Raising a lower bound a few operators at a time: 4 electrons in 4 orbitals of dihydroxycarbene

Dihydroxycarbene (CH₂O₂, SMILES O[C]O, with its heavy atoms numbered from the left). Bond lengths in Å: O3–H5 0.99. We keep 4 electrons in 4 localized RHF/6-31G* orbitals, and freeze the other 20. Filled in the mean field: 1 = σ(O3–H5), 2 = sp(C). Empty: 3 = p(C), 4 = σ*(O3–H5).

Let a_p and b_p remove an up and a down electron from orbital p, and E_pq = a_p†a_q + b_p†b_q. Then H = Σ h_pq E_pq + ½ Σ (pq|rs) (E_pq E_rs − δ_qr E_ps) is defined by these rounded integrals, with h_pq = h_qp and (pq|rs) = (qp|rs) = (rs|pq). Any others are set to zero. That can drop small repulsion integrals, apart from their mean field, which we add to h. With that and the rounding, this H is only a model of the active space. Energies are in millihartree.
h11 = −2337, h22 = −1641, h33 = −1413, h44 = −1233, h12 = 64, h14 = −168, h24 = 2
(11|11) = 825, (11|22) = 270, (11|33) = 343, (11|44) = 700, (22|22) = 651, (22|33) = 522, (22|44) = 259, (33|33) = 566, (33|44) = 314, (44|44) = 670
(12|12) = 4, (13|13) = 8, (14|14) = 182, (23|23) = 71, (24|24) = 13, (34|34) = 5
(11|12) = −6, (11|14) = 93, (11|24) = −39, (22|12) = −12, (22|14) = 38, (22|24) = 58, (33|12) = −14, (33|14) = 58, (33|24) = 33, (44|14) = 25, (44|24) = −39
(12|14) = −18, (13|23) = −4, (13|34) = 5, (14|24) = 7, (23|34) = 8

E₀ is the lowest energy of this finite-basis H for N↑ = 2 up and N↓ = 2 down electrons. Write u_p = a_p†a_p and d_p = b_p†b_p for the occupations. ⟨H⟩ is linear in the moments, the expectation values of normal-ordered products, which make up the reduced density matrices (RDMs). As H is real, we can take the state to be real, so that a product and its adjoint have the same moment. We also average every state over exchanging up and down, so that ⟨d1⟩ = ⟨u1⟩ and so on. Minimizing ⟨H⟩ over all values of the moments that meet a chosen set of necessary conditions is a semidefinite program, and gives a lower bound (the variational 2-RDM method, or bootstrap).

The N-representability conditions that we impose are:
- Sum rules: ⟨(N↑ − 2)X⟩ = ⟨(N↓ − 2)X⟩ = 0, where X is 1, a_p†a_q or b_p†b_q.
- Box bounds: a product of occupations has a moment between 0 and 1, and any other moment is within ±0.5.
- ⟨A†A⟩ ≥ 0 for each single operator A that is a product of one or two creators or annihilators.
- The square O†O has ⟨O†O⟩ ≥ 0 for every real combination O of the operators in a chosen basis, so that their moment matrix ⟨A†B⟩ is positive semidefinite. It has a block for each way of changing N↑ and N↓, up to exchanging them: a†a (with b†b and 1), a†b, aa, ba, a†a†, a†b†, a and a†. Complete blocks give the P (pair), Q (hole pair) and G (particle–hole) conditions.

This H is small enough to diagonalize, so we do that first. To make a trial state, we take the main kets of the exact lowest state, and optimize and round their amplitudes. This trial state, which we don't normalize, gives an upper bound. In its kets, pq creates the singlet pair a_p†b_q† + a_q†b_p†, and pp creates a_p†b_p†.
ψ = 100|11 22⟩ − 11|11 33⟩ − 9|22 44⟩ + |12 44⟩ + |33 44⟩
Its energy is U ≈ −5432.217, and its correlation energy, counted from its first ket, is 24. The orbitals hold 1.98, 1.98, 0.02 and 0.02 electrons. By the gap we mean U minus the lower bound, and by a gain or loss a rise or fall of the lower bound. We also solve with complete blocks beforehand, and use that bound and E₀ to judge our progress and decide when to stop.

We start with these operators in the basis:
Complete blocks: a†a†, a†b†
The bound is then −5500.4.

At each step we look for single operators or small groups that would rule out the current minimizer, and shortlist them, mainly by cheap estimates that use ψ. We try each candidate by solving again, and keep the one that raises the bound most per operator. Those that we show or work through are picked afterwards: the winner, and a sample that favours large gains and violations. Choices are made before rounding, and ties or very near ties are broken arbitrarily. Gains, losses and computed bounds follow from the rounded gaps, so a very small gain or loss shows as zero. Moments, matrix entries, weights and other diagnostics are each rounded from unrounded values, so they can disagree in the last digits, or show as zero when small. Numbers are computed in floating point unless they are called proved. Proved bounds are rounded outwards, and the windows between them come from the printed numbers, as do percentages. By the minimizer we mean the optimal moments, taken near their analytic centre if they aren't unique.

The dual solution is a certificate: it writes ⟨H⟩ as the bound plus nonnegative terms, such as weighted squares. A term's slack is its value in ψ, so the slacks add up to the gap and show where the bound, or ψ, falls short. In a tight certificate, an operator's square can therefore have a large weight only if the operator nearly annihilates ψ. A certificate's split into squares isn't unique, so squares that we quote in different places can come from different splits. If a square averages to −v at the minimizer, forcing it up to zero should raise the bound by about kv²/2, where k is its stiffness. A new operator often gains more than that, since it allows other squares too. One extra solve gives the stiffness of every square: 1/k = gᵀ(∇²Φ)⁻¹g, where g is the gradient of that average with respect to the independent moments, and Φ = −μ Σ log det is the interior-point solver's barrier, summed over the blocks and scalar inequalities, at the central path's point with μ = gap/200. These estimates can be a poor guide, so we leave them out at steps where box bounds account for much of the gap, and out of a step's table, or its set of worked examples, if that has an estimate far above the gap.

Step 1. The gap is 68.2. We try 22 candidates, and show 8.
Terms with most slack, taking at most one from each block: the square of a1†b1† + 0.51 a4†b4† − 0.48 a2†b4† − 0.48 a4†b2† + … with weight 157 has 28.
The off-diagonal moments that lower the minimizer's energy most, relative to ψ, are ⟨d4a2†a4⟩ = 0.31 (0.00 in ψ; coefficient −156 in ⟨H⟩, counting every term with this moment), ⟨d3a2†a4⟩ = −0.30 (0.00 in ψ; coefficient 132 in ⟨H⟩) and ⟨a1†a4⟩ = 0.04 (0.00 in ψ; coefficient −672 in ⟨H⟩).
add | lowest eigenvector of the enlarged matrix | eigenvalue −v | eigenvector's square in ψ | k | kv²/2 | gain
a2†a4, d3, d4 | 0.7 a2†a4 − 0.5 d4 + 0.4 d3 | −0.40 | 0.005 | 800 | 64 | 41.3
u3, u4, b2†b4 | 0.7 b2†b4 − 0.5 u4 + 0.4 u3 | −0.40 | 0.005 | 800 | 64 | 41.3
a3†a4, b3†b4 | 0.7 a3†a4 + 0.7 b3†b4 | −0.49 | 0.008 | 180 | 22 | 4.0
u4, b2†b4 | 0.7 b2†b4 − 0.7 u4 | −0.30 | 0.004 | 870 | 39 | 37.8
a2†b3, a4†b3 | 0.8 a2†b3 − 0.7 a4†b3 | −0.24 | 0.012 | 1200 | 35 | 24.6
b4a2, b4a4 | 0.7 b4a4 − 0.7 b4a2 | −0.30 | 0.008 | 880 | 40 | 41.3
a2†b4, a4†b4 | 0.7 a2†b4 + 0.7 a4†b4 | −0.30 | <0.001 | 880 | 40 | 41.3
b3a3, b4a4 | 0.7 b3a3 + 0.7 b4a4 | −0.50 | 0.010 | 7.9 | 1.0 | 1.4
We keep b4a2 and b4a4. Since b4a4 takes an electron from the nearly empty σ*(O3–H5), it nearly annihilates ψ, and its square averages to only 0.0082 there. The new certificate has b4a4 in the square of b4a4 − 0.34 b4a2, with weight 379.

Step 2. The gap is 26.91. We try 22 candidates, and show 8.
Terms with most slack: the square of a1†b1† − 0.31 a1†b4† − 0.31 a4†b1† + 0.25 a2†b2† + … with weight 711 has 6; the square of b4a4 − 0.34 b4a2 with weight 379 has 3.5; 6.7(0.5 + ⟨a3†b4†b3a4⟩) has 3.4.
The minimizer has ⟨a3†b4†b3a4⟩ = −0.5 (0.00 in ψ; coefficient 10 in ⟨H⟩), ⟨u4⟩ = 0.02 and ⟨u3u4⟩ = 0.01. For O = a3†a4 + b3†b4,
⟨O†O⟩ = 2[⟨u4⟩ − ⟨u3u4⟩] + 2⟨a3†b4†b3a4⟩ = 0.02 − 1.00 = −0.98, against 0.02 in ψ.
Adding a3†a4 and b3†b4 would give the enlarged matrix the lowest eigenvalue −0.50, whose eigenvector's square has stiffness 250, which suggests a gain of 31, except that a gain can't exceed the gap. They gain 3.47.
Other candidates:
add | eigenvector | −v | in ψ | k | kv²/2 | gain
a1†a4, d4 | 0.7 a1†a4 − 0.7 d4 | −0.070 | 0.0082 | 4000 | 10 | 4.98
a3†a4, b4†b3 | 0.7 a3†a4 + 0.7 b4†b3 | −0.50 | 0.010 | 120 | 15 | 2.47
a3†b3, a4†b4 | 0.7 a4†b4 − 0.7 a3†b3 | −0.48 | 0 | 250 | 29 | 3.38
a3†b4, a4†b3 | 0.7 a3†b4 − 0.7 a4†b3 | −0.50 | 0.010 | 120 | 15 | 2.50
b1a1 | b4a4 − 0.1 b4a2 + 0.1 b1a1 | −0.017 | 0.0022 | 56000 | 8.1 | 7.96
b4a1 | 0.7 b4a1 − 0.7 b4a4 + 0.04 b4a2 | −0.086 | 0.0041 | 3500 | 13 | 6.72
b3a3 | 0.7 b3a3 + 0.7 b4a4 + 0.1 b4a2 | −0.51 | 0.010 | 120 | 16 | 3.56
We keep b1a1, which takes a pair from σ(O3–H5). To see why b4a4 and b1a1 go together, note that b4a4|22 44⟩ = b1a1|11 22⟩. These kets have amplitudes −9 and 100 in ψ, so they cancel in b4a4 + 0.09 b1a1. Its square averages to 0.00020 in ψ, against 0.0082 for b4a4 alone. The new certificate has b1a1 in the square of b4a4 − 0.17 b4a2 + 0.11 b1a1, with weight 764, and its cross terms with b1a1 supply 161 of the coefficient 364 of ⟨a1†b1†b4a4⟩ in ⟨H⟩.

Step 3. The gap is 18.95. We try 22 candidates, and show 10.
Slack in each block or other part of the certificate, leaving out any that rounds to zero: box bounds 6.0, single operators 0.1, ba 0.5, a†a† 0.8, a†b† 11.6.
Terms with most slack: the square of a1†b3† + a3†b1† + 0.62 a2†b3† + 0.62 a3†b2† + … with weight 50 has 5.5; 6.1(0.5 + ⟨a3†b4†b3a4⟩) has 3.1; 5.8(0.5 + ⟨a3†b3†b4a4⟩) has 2.9.
(a) The minimizer has ⟨a3†b3†b4a4⟩ = −0.5 (0.00 in ψ; coefficient 10 in ⟨H⟩), ⟨u3⟩ = 0.01, ⟨u4⟩ = 0.01 and ⟨u3d4⟩ = 0.01. For O = a3†b4 − a4†b3,
⟨O†O⟩ = [⟨u4⟩ − ⟨u3d4⟩] + [⟨u3⟩ − ⟨u3d4⟩] + 2⟨a3†b3†b4a4⟩ = 0.00 + 0.00 − 1.00 = −1.00, against 0.02 in ψ.
Adding a3†b4 and a4†b3 gains 3.02.
(b) The minimizer has ⟨d4a1†a4⟩ = 0.066 (0.00 in ψ; coefficient 100 in ⟨H⟩), ⟨u1d4⟩ = 0 and ⟨u4d4⟩ = 0.01. For O = b4a1 − 0.9 b4a4,
⟨O†O⟩ = ⟨u1d4⟩ + 0.81⟨u4d4⟩ − 1.8⟨d4a1†a4⟩ = 0.000 + 0.008 − 0.119 = −0.111, against 0.007 in ψ.
Adding b4a1 gains 4.61.
Gains from other candidates: a3†a4, a4†a3 and b3†b4 → 6.18; a3†a4 and b3†b4 → 3.37; a3†a4, b3†b4 and b4†b3 → 6.18; a3†a4 and b4†b3 → 3.01; u4 and b1†b4 → 3.39; a3†b3 and a4†b4 → 3.41; b3a3 → 3.93; b1a4 → 4.32.
We keep b4a1, which takes a pair from σ(O3–H5) and σ*(O3–H5). Since b4a1 takes an electron from the nearly empty σ*(O3–H5), it nearly annihilates ψ, and its square averages to only 0.0001 there. The new certificate has b4a1 in the square of b4a1 + 0.26 b4a2 − 0.14 b4a4 + …, with weight 396.

In tables, O combines the new operators, and perhaps some already in the basis, so that its square has a negative average at the minimizer.

Step 4. The gap is 14.34. We try 22 candidates, and show 7.
Off the diagonal, the energy is lowered most by ⟨a3†b4†b3a4⟩ = −0.5 (0.00 in ψ; coefficient 10 in ⟨H⟩), ⟨a3†b3†b4a4⟩ = −0.5 (0.00 in ψ; coefficient 10 in ⟨H⟩) and ⟨d2a2†a4⟩ = −0.017 (0.000 in ψ; coefficient 232 in ⟨H⟩).
The minimizer has ⟨a3†b4†b3a4⟩ = −0.5 (0.00 in ψ; coefficient 10 in ⟨H⟩), ⟨u4⟩ = 0.01 and ⟨u3u4⟩ = 0.01. For O = a3†a4 + b3†b4,
⟨O†O⟩ = 2[⟨u4⟩ − ⟨u3u4⟩] + 2⟨a3†b4†b3a4⟩ = 0.00 − 1.00 = −1.00, against 0.02 in ψ.
Adding a3†a4 and b3†b4 would constrain ⟨a3†b4†b3a4⟩, whose box-bound term has slack 4.3. They gain 4.61.
Other candidates:
add | O | ⟨O†O⟩ | in ψ | gain
a3†a4, a4†a3, b3†b4 | b3†b4 + 0.7 a3†a4 + 0.7 a4†a3 | −1.4 | 0.02 | 7.58
a4†a3, b1†b3 | a4†a3 + b1†b3 | −0.10 | 0.012 | 0.67
a3†b3, a4†b4 | a3†b3 − a4†b4 | −1.0 | 0 | 4.62
a3†b4, a4†b3 | a3†b4 − a4†b3 | −1.0 | 0.02 | 3.17
b3a2, b4a3 | b3a2 + 0.9 b4a3 | −0.088 | 0.0001 | 0.70
b3a3 | b3a3 + b4a4 | −1.0 | 0.02 | 3.75
We keep b3a3, which takes a pair from p(C).

Step 5. The gap is 10.59. We try 22 candidates, and show 7.
Terms with most slack: 8.2(0.5 + ⟨a3†b4†b3a4⟩) has 4.1; the square of a2†b3† + a3†b2† + 0.59 a1†b3† + 0.59 a3†b1† + … with weight 44 has 2.3.
(a) The minimizer has ⟨a1†b3†b4a3⟩ = −0.060 (0.00 in ψ; coefficient 20 in ⟨H⟩), ⟨u3⟩ = 0.01, ⟨u4⟩ = 0.01, ⟨u1d4⟩ = 0.00 and ⟨u3d3⟩ = 0.01. For O = a1†b4 − a3†b3,
⟨O†O⟩ = [⟨u4⟩ − ⟨u1d4⟩] + [⟨u3⟩ − ⟨u3d3⟩] + 2⟨a1†b3†b4a3⟩ = 0.010 + 0.000 − 0.120 = −0.110, against 0.008 in ψ.
Adding a1†b4 and a3†b3 gains 0.75.
(b) The minimizer has ⟨a3†b4†b3a4⟩ = −0.5 (0.00 in ψ; coefficient 10 in ⟨H⟩) and ⟨u4d4⟩ = 0.01. For O = a3†b3 − a4†b4,
⟨O†O⟩ = [⟨u3⟩ − ⟨u3d3⟩] + [⟨u4⟩ − ⟨u4d4⟩] + 2⟨a3†b4†b3a4⟩ = 0.00 + 0.00 − 1.00 = −1.00, against 0 in ψ.
Adding a3†b3 and a4†b4 gains 4.46.
Gains from other candidates: a1†a3 and b4†b3 → 0.76; a2†a3 and b4†b3 → 0.70; a3†a4 and b3†b4 → 4.45; a4†a3 and b4†b3 → 4.40; b4a3 and b3a4 → 4.37.
We keep a3†b3 and a4†b4. The new certificate has a3†b3 in the square of a4†b4 − 0.09 a3†b3, with weight 53, and its cross terms with a3†b3 supply 10 of the coefficient 10 of ⟨a3†b4†b3a4⟩ in ⟨H⟩.

Step 6. The gap is 6.13. We try 22 candidates, and show 8.
Slack by part: single operators 0.1, ba 1.0, a†a† 0.4, a†b† 4.6.
(a) The minimizer has ⟨a2†b3†b4a3⟩ = −0.072 (0.00 in ψ; coefficient 32 in ⟨H⟩), ⟨u3⟩ = 0.01, ⟨u4⟩ = 0.01, ⟨u2d4⟩ = 0.00 and ⟨u3d3⟩ = 0.00. For O = a2†b4 − a3†b3,
⟨O†O⟩ = [⟨u4⟩ − ⟨u2d4⟩] + [⟨u3⟩ − ⟨u3d3⟩] + 2⟨a2†b3†b4a3⟩ = 0.010 + 0.010 − 0.144 = −0.124, against less than 0.001 in ψ.
Adding a2†b4 would give eigenvalue −0.062 and stiffness 1600, so we expect 3.1. It gains 1.02.
(b) The minimizer has ⟨u3d3⟩ = 0.004 (0.012 in ψ), ⟨u2d2⟩ = 0.99 and ⟨a2†b2†b3a3⟩ = −0.119. For O = b3a3 + 0.1 b2a2,
⟨O†O⟩ = ⟨u3d3⟩ + 0.01⟨u2d2⟩ + 0.2⟨a2†b2†b3a3⟩ = 0.0040 + 0.0099 − 0.0238 = −0.0099, against 0.0001 in ψ.
Adding b2a2 would give eigenvalue −0.011 and stiffness 16000, so we expect 1.0. It gains 1.12.
Gains from other candidates: a1†a3, a2†a3 and b4†b3 → 1.89; a1†a3 and b4†b3 → 0.94; a1†b4 → 0.90; b2a1 → 0.18; b1a2 → 0.15; b1a3 and b3a4 → 0.90.
We keep b2a2, which takes a pair from sp(C). Note that b3a3|11 33⟩ = b2a2|11 22⟩. These kets have amplitudes −11 and 100 in ψ, so they cancel in b3a3 + 0.11 b2a2. Its square averages to less than 0.00001 in ψ, against 0.012 for b3a3 alone. The new certificate has b2a2 in the square of b3a3 + 0.38 b4a4 + 0.12 b2a2 + 0.05 b1a1 + …, with weight 165, and its cross terms with b2a2 supply 41 of the coefficient 142 of ⟨a2†b2†b3a3⟩ in ⟨H⟩.

Step 7. The gap is 5.01. We try 22 candidates, and show 7.
Terms with most slack: the square of a2†b3† + a3†b2† + a1†b3† + a3†b1† + … with weight 33 has 1.2; the square of b4a4 − 0.18 b4a2 + 0.1 b1a1 − 0.1 b4a1 + … with weight 758 has 0.5; the square of a1†a4† − 0.37 a1†a2† − 0.33 a2†a4† with weight 249 has 0.32.
Off the diagonal, the energy is lowered most by ⟨a1†b1†b4a4⟩ = −0.099 (−0.089 in ψ; coefficient 364 in ⟨H⟩), ⟨d1a1†a4⟩ = −0.005 (0.000 in ψ; coefficient 372 in ⟨H⟩), ⟨u3a1†a4⟩ = −0.007 (0.000 in ψ; coefficient 212 in ⟨H⟩) and ⟨a1†b3†b4a3⟩ = −0.06 (0.00 in ψ; coefficient 20 in ⟨H⟩).
The minimizer has ⟨a2†b3†b4a3⟩ = −0.034 (0.000 in ψ; coefficient 32 in ⟨H⟩), ⟨u3⟩ = 0.015, ⟨u4⟩ = 0.010, ⟨u2d4⟩ = 0.004 and ⟨u3d3⟩ = 0.014. For O = a3†b3 − 0.9 a2†b4,
⟨O†O⟩ = [⟨u3⟩ − ⟨u3d3⟩] + 0.81[⟨u4⟩ − ⟨u2d4⟩] + 1.8⟨a2†b3†b4a3⟩ = 0.001 + 0.005 − 0.061 = −0.055, against 0.0002 in ψ.
Adding a2†b4 would give eigenvalue −0.031 and stiffness 1100, so we expect 0.53. It gains 0.56.
Other candidates:
add | eigenvector | −v | in ψ | k | kv²/2 | gain
a2†a3, b4†b3 | 0.7 b4†b3 + 0.7 a2†a3 | −0.023 | 0.012 | 1100 | 0.29 | 0.26
a4†a3, b1†b3 | 0.7 b1†b3 + 0.7 a4†a3 | −0.054 | 0.0059 | 710 | 1.0 | 0.54
a1†b4 | 0.7 a3†b3 − 0.7 a1†b4 + … | −0.056 | 0.0038 | 740 | 1.2 | 0.61
b1a2 | 0.7 b4a4 − 0.7 b3a3 − 0.08 b2a2 + 0.07 b1a2 + … | −0.0054 | 0.0044 | 33000 | 0.48 | 0.80
b2a1 | 0.7 b4a4 − 0.7 b3a3 − 0.08 b2a2 + 0.07 b2a1 + … | −0.0054 | 0.0044 | 33000 | 0.48 | 0.80
b2a4 | 0.7 b4a2 + 0.7 b2a4 − 0.2 b4a4 + 0.07 b4a1 + … | −0.0052 | 0.0077 | 9900 | 0.13 | 0.20
We keep b1a2, which takes a pair from σ(O3–H5) and sp(C).

Step 8. The gap is 4.21. We try 22 candidates, and show 7.
(a) The minimizer has ⟨a1†b3†b4a3⟩ = −0.09 (0.00 in ψ; coefficient 20 in ⟨H⟩), ⟨u1d3⟩ = 0.01 and ⟨u3d4⟩ = 0.00. For O = b3a4 + 0.9 b1a3,
⟨O†O⟩ = ⟨u3d4⟩ + 0.81⟨u1d3⟩ + 1.8⟨a1†b3†b4a3⟩ = 0.000 + 0.008 − 0.162 = −0.154, against 0.010 in ψ.
Adding b1a3 and b3a4 would give eigenvalue −0.079 and stiffness 1100, so we expect 3.4. They gain 1.30, though neither helps alone.
(b) The minimizer has ⟨a2†b4†b2a4⟩ = −0.0131 (0.000 in ψ; coefficient 26 in ⟨H⟩) and ⟨u2d4⟩ = 0.0079. For O = b4a2 + b2a4,
⟨O†O⟩ = 2⟨u2d4⟩ + 2⟨a2†b4†b2a4⟩ = 0.0158 − 0.0262 = −0.0104, against 0.016 in ψ.
Adding b2a4 would give eigenvalue −0.0057 and stiffness 11000, so we expect 0.18. It gains 0.25.
(c) The minimizer has ⟨u3⟩ = 0.02, ⟨u4⟩ = 0.01, ⟨u1d4⟩ = 0.00 and ⟨u3d3⟩ = 0.01. For O = a3†b3 − 0.9 a1†b4,
⟨O†O⟩ = [⟨u3⟩ − ⟨u3d3⟩] + 0.81[⟨u4⟩ − ⟨u1d4⟩] + 1.8⟨a1†b3†b4a3⟩ = 0.010 + 0.008 − 0.162 = −0.144, against 0.007 in ψ.
Adding a1†b4 would give eigenvalue −0.081 and stiffness 1200, so we expect 3.9. It gains 1.47.
Gains from other candidates: a4†a3 and b1†b3 → 1.29; a2†b2 → 0.30; a4†b1 → 0.55; b3a1 and b4a3 → 1.30.
We keep a1†b4, which moves an electron from σ*(O3–H5) to σ(O3–H5) and flips its spin. The new certificate has a1†b4 in the square of a4†b4 − 0.18 a3†b3 + 0.15 a1†b4, with weight 419.

Step 9. The gap is 2.740. We try 22 candidates, and show 8.
Terms with most slack: the square of a2†b2† + 0.7 a2†b4† + 0.7 a4†b2† − 0.34 a1†b2† + … with weight 44 has 0.5; the square of a2†a4† + a1†a2† − 0.56 a1†a4† with weight 30 has 0.36.
(a) The minimizer has ⟨a2†b3†b4a3⟩ = −0.044 (0.00 in ψ; coefficient 32 in ⟨H⟩), ⟨u2d3⟩ = 0.00 and ⟨u3d4⟩ = 0.01. For O = b3a2 + 0.9 b4a3,
⟨O†O⟩ = ⟨u2d3⟩ + 0.81⟨u3d4⟩ + 1.8⟨a2†b3†b4a3⟩ = 0.000 + 0.008 − 0.079 = −0.071, against 0.0001 in ψ.
Adding b3a2 and b4a3 would give eigenvalue −0.039 and stiffness 970, so we expect 0.74. They gain 0.672, though neither helps alone.
(b) The minimizer has ⟨a2†b4†b2a4⟩ = −0.008 (0.000 in ψ; coefficient 26 in ⟨H⟩), ⟨u2⟩ = 0.983, ⟨u4⟩ = 0.009, ⟨u2d2⟩ = 0.981 and ⟨u4d4⟩ = 0.009. For O = a4†b4 − 0.9 a2†b2,
⟨O†O⟩ = [⟨u4⟩ − ⟨u4d4⟩] + 0.81[⟨u2⟩ − ⟨u2d2⟩] + 1.8⟨a2†b4†b2a4⟩ = 0.0000 + 0.0016 − 0.0144 = −0.0128, against 0.0001 in ψ.
Adding a2†b2 would give eigenvalue −0.0094 and stiffness 9900, so we expect 0.44. It gains 0.194.
(c) The minimizer has ⟨u2d4⟩ = 0.000 (0.008 in ψ). For O = b4a2 + b2a4,
⟨O†O⟩ = 2⟨u2d4⟩ + 2⟨a2†b4†b2a4⟩ = 0.0000 − 0.0160 = −0.0160, against 0.016 in ψ.
Adding b2a4 would give eigenvalue −0.0080 and stiffness 12000, so we expect 0.38. It gains 0.246.
Gains from other candidates: a1†a2 and b1†b2 → 0.104; a3†a2, a4†a3 and b2†b3 → 0.664; a3†a2 and b3†b4 → 0.029; a4†a3 and b2†b3 → 0.409; a2†b4 → 0.696.
We keep a2†b4, which moves an electron from σ*(O3–H5) to sp(C) and flips its spin. The new certificate has a2†b4 in the square of a3†b3 − 0.35 a4†b4 − 0.09 a2†b4 − 0.08 a1†b4, with weight 170, and its cross terms with a2†b4 supply 31 of the coefficient 32 of ⟨a2†b3†b4a3⟩ in ⟨H⟩.

Step 10. The gap is 2.044. We try 22 candidates, and show 8.
Slack by part: a†b 0.03, ba 0.45, a†a† 0.46, a†b† 1.10.
Terms with most slack: the square of a2†b2† + 0.68 a2†b4† + 0.68 a4†b2† − 0.31 a1†b2† + … with weight 47 has 0.5; the square of a1†a4† − 0.73 a1†a2† − 0.72 a2†a4† with weight 58 has 0.36.
(a) The minimizer has ⟨a2†b4†b2a4⟩ = −0.008 (0.000 in ψ; coefficient 26 in ⟨H⟩), ⟨u2⟩ = 0.985, ⟨u4⟩ = 0.009, ⟨u2d2⟩ = 0.984 and ⟨u4d4⟩ = 0.009. For O = a2†b2 − a4†b4,
⟨O†O⟩ = [⟨u2⟩ − ⟨u2d2⟩] + [⟨u4⟩ − ⟨u4d4⟩] + 2⟨a2†b4†b2a4⟩ = 0.0010 + 0.0000 − 0.0160 = −0.0150, against 0.0001 in ψ.
Adding a2†b2 would give eigenvalue −0.0094 and stiffness 11000, so we expect 0.49. It gains 0.207.
(b) The minimizer has ⟨a2†b4†b2a4⟩ = −0.0076 (0.000 in ψ; coefficient 26 in ⟨H⟩) and ⟨u2d4⟩ = 0.0012 (0.008 in ψ). For O = b4a2 + b2a4,
⟨O†O⟩ = 2⟨u2d4⟩ + 2⟨a2†b4†b2a4⟩ = 0.0024 − 0.0152 = −0.0128, against 0.016 in ψ.
Adding b2a4 would give eigenvalue −0.0065 and stiffness 15000, so we expect 0.32. It gains 0.239.
Gains from other candidates: u1, u2 and b1†b4 → 0.006; a1†a2 and b1†b2 → 0.112; a1†a4, u3 and b4†b1 → 0.370; a2†a1, a2†a4 and b2†b1 → 0.149; a1†b1 → 0.039; a2†b1 → 0.130.
We keep b2a4, which takes a pair from sp(C) and σ*(O3–H5). The new certificate has b2a4 in the square of b4a4 + 0.81 b4a1 − 0.38 b2a4 − 0.23 b4a2 + …, with weight 173, and its cross terms with b2a4 supply −131 of the coefficient −156 of ⟨d4a2†a4⟩ in ⟨H⟩.

Steps 11 to 16, showing only what we keep:
step | gap | add | O | ⟨O†O⟩ | in ψ | gain
11 | 1.805 | b2a1 | b3a3 + 0.12 b2a2 − 0.1 b4a4 − 0.014 b1a2 − 0.01 b2a1 | −0.00016 | 0.00042 | 0.110
12 | 1.695 | a2†b1 | a3†b3 − 0.6 a2†b1 − 0.6 a2†b4 | −0.0013 | 0.0043 | 0.064
13 | 1.631 | a2†b2 | a2†b2 − a4†b4 | −0.0040 | 0.00010 | 0.092
14 | 1.539 | a4†a1, b1†b4, d3 | b1†b4 + 0.4 d3 + 0.1 a4†a1 | −0.0038 | 0.0021 | 0.261
15 | 1.278 | u3 | b1†b4 + 0.4 u3 + 0.1 a4†a1 | −0.0020 | 0.0021 | 0.103
16 | 1.175 | b1†b2 | b1†b2 + b1†b4 + 0.1 a4†a1 | −0.0019 | 0.0082 | 0.113

With 20 operators added, the bound is −5433.279 and the gap is 1.062. We stop here, because little is left to gain in this way.

To judge what completing one block would gain, we can add up kv²/2 over the negative eigenvectors that it would have at the last minimizer:
block | lowest eigenvalue | Σ kv²/2 | gain
a†a | −0.0068 | 0.085 | 0.278
a†b | −0.0080 | 0.12 | 0.187
aa | 0 | 0 | 0.000
ba | −0.00034 | 0.018 | 0.022
Completing every block, which gives all of P, Q and G, would leave a gap of 0.718. Adding the T1 and T2 conditions as well, ⟨O†O + OO†⟩ ≥ 0 for every cubic O, would leave 0.256.

Call an orbital full if it holds over 1.5 electrons in ψ, empty if under 0.5, and otherwise half-full. This is what the bound loses when a whole class of operators is taken out of the basis, leaving aside the constant and any linear operators:
takes electrons from | puts them into | operators | loss
empty | empty | 4 | 7.40
full | empty | 1 | 0.475
full | full | 3 | 0.155
empty | full | 3 | 2.65
full, full | – | 4 | 7.84
empty, full | – | 3 | 0.692
empty, empty | – | 2 | 11.43
– | full, full | 5 | 79.9
– | empty, full | 12 | 296.4
– | empty, empty | 5 | 12.85

For a proof in whole numbers, we take the conditions that we chose, and leave out operators or split blocks wherever that loses little. We then search for whole numbers near their sum-of-squares certificate for 100⟨H⟩, by lattice reduction and simulated annealing, having found nothing good enough for 20⟨H⟩ or 40⟨H⟩. Each Gram matrix Z below is given by its lower triangle. It is positive semidefinite, since in Gaussian elimination every pivot is positive, and so Σ Z_AB ⟨A†B⟩ ≥ 0.

b1†b4: 37453
d3: 2740 1924
u3: 2716 −1497 1898
b1†b2: 5786 644 172 1128
a4†a1: 3526 251 263 544 332
Pivots: 37453, 1724, 33, 178, 0.009

a4†b4: 32242
a3†b3: −500 17145
a2†b2: −1300 −7100 12951
a2†b4: 1477 −1600 −94 386
a2†b1: 1360 −571 −1226 200 345
a1†b4: 2346 −1000 51 223 141 289
Pivots: 32242, 17137, 9940, 125, 72, 49

b4a4: 88048
b3a3: 401 24026
b4a1: −992 890 10363
b4a2: −12709 1077 2123 2564
b1a1: 8314 261 0 −1173 788
b2a2: 830 2680 77 5 103 307
b2a1: 890 −199 −25 −145 82 −14 11
b1a2: 603 −83 −16 −98 56 −4 7 5
Pivots: 88048, 24024, 10319, 312, 0.16, 0.94, 0.11, 0.34

a1†a4†: 38398
a1†a2†: −3220 326
Pivots: 38398, 56

a2†a3†: 45268
a1†a3†: −1244 197
a3†a4†: −194 3 1
Pivots: 45268, 163, 0.14

a1†b1†: 67904
a1†b4†: −3884 51553
a4†b1†: 13851 18200 51057
a2†b2†: 297 15172 −15249 39890
a1†b2†: 545 −8185 −848 −4798 1645
a2†b1†: −2665 −2736 −6190 408 393 1007
a4†b2†: −2830 2760 −2682 4901 −735 196 839
a4†b4†: 6360 −824 529 470 78 −171 −214 612
a3†b3†: 539 1672 −1562 4420 −536 18 523 99 494
Pivots: 67904, 51331, 41205, 24763, 170, 91, 91, 0.42, 0.19

a3†b2†: 11590
a3†b1†: −3754 1738
a1†b3†: −1371 800 737
Pivots: 11590, 522, 332

Sum rules: (N↑ − 2)(−114893 + 42917 u1 − 2800 a1†a2 + 15200 a1†a4 + 11095 u2 + 9612 a2†a4 + 23803 u3 + 37933 u4 + 13843 d1 + 1564 b1†b2 + 17266 b1†b4 + 37883 d2 + 13200 b2†b4 + 52176 d3 + 10536 d4)
Subtract the averages of all these from 100⟨H⟩. For example, these coefficients of 100⟨H⟩ split as follows:
⟨a1†a2⟩: 25600 = −2452 (a†b) + 2488 (a†a†) + 25892 (a†b†) − 328 (sum rules)
⟨u4a1†a2⟩: −2800 = −2800 (sum rules)
⟨d2a1†a2⟩: −4800 = 2452 (a†b) − 36 (ba) − 8780 (a†b†) + 1564 (sum rules)
⟨a1†b1†b4a4⟩: 36400 = 7052 (a†a) + 16628 (ba) + 12720 (a†b†)
⟨a1†b2†b4a4⟩: 2800 = 2986 (ba) − 186 (a†b†)
⟨a2†b2†b3a3⟩: 14200 = 5360 (ba) + 8840 (a†b†)
The remainder is −543042 − 115⟨u1⟩ − 70⟨u2⟩ − 10⟨u1u2⟩ + 83⟨u1u3⟩ + 22137⟨u1u4⟩ − 35⟨u1d1⟩ − 49⟨u1d2⟩ + 106⟨u1d3⟩ + 2937⟨u1d4⟩ + 10034⟨u2u3⟩ + 172⟨u2u4⟩ − 29⟨u2d2⟩ + 2751⟨u2d3⟩ + 364⟨u2d4⟩ + 63⟨u3u4⟩ + 43⟨u3d3⟩ + 88⟨u3d4⟩ + 46⟨u4d4⟩, which by the box bounds is at least −543350.
So E₀ ≥ −543350/100. The computed bound was −5433.279, so this shorter proof gives up 0.221.

With the trial state, we have proved −5433.500 ≤ E₀ ≤ −5432.216, a window of 1.284, or 5.4% of ψ's correlation energy. Our earlier diagonalization gave E₀ ≈ −5432.473, so the lower bound is off by 1.027 and the upper by 0.257.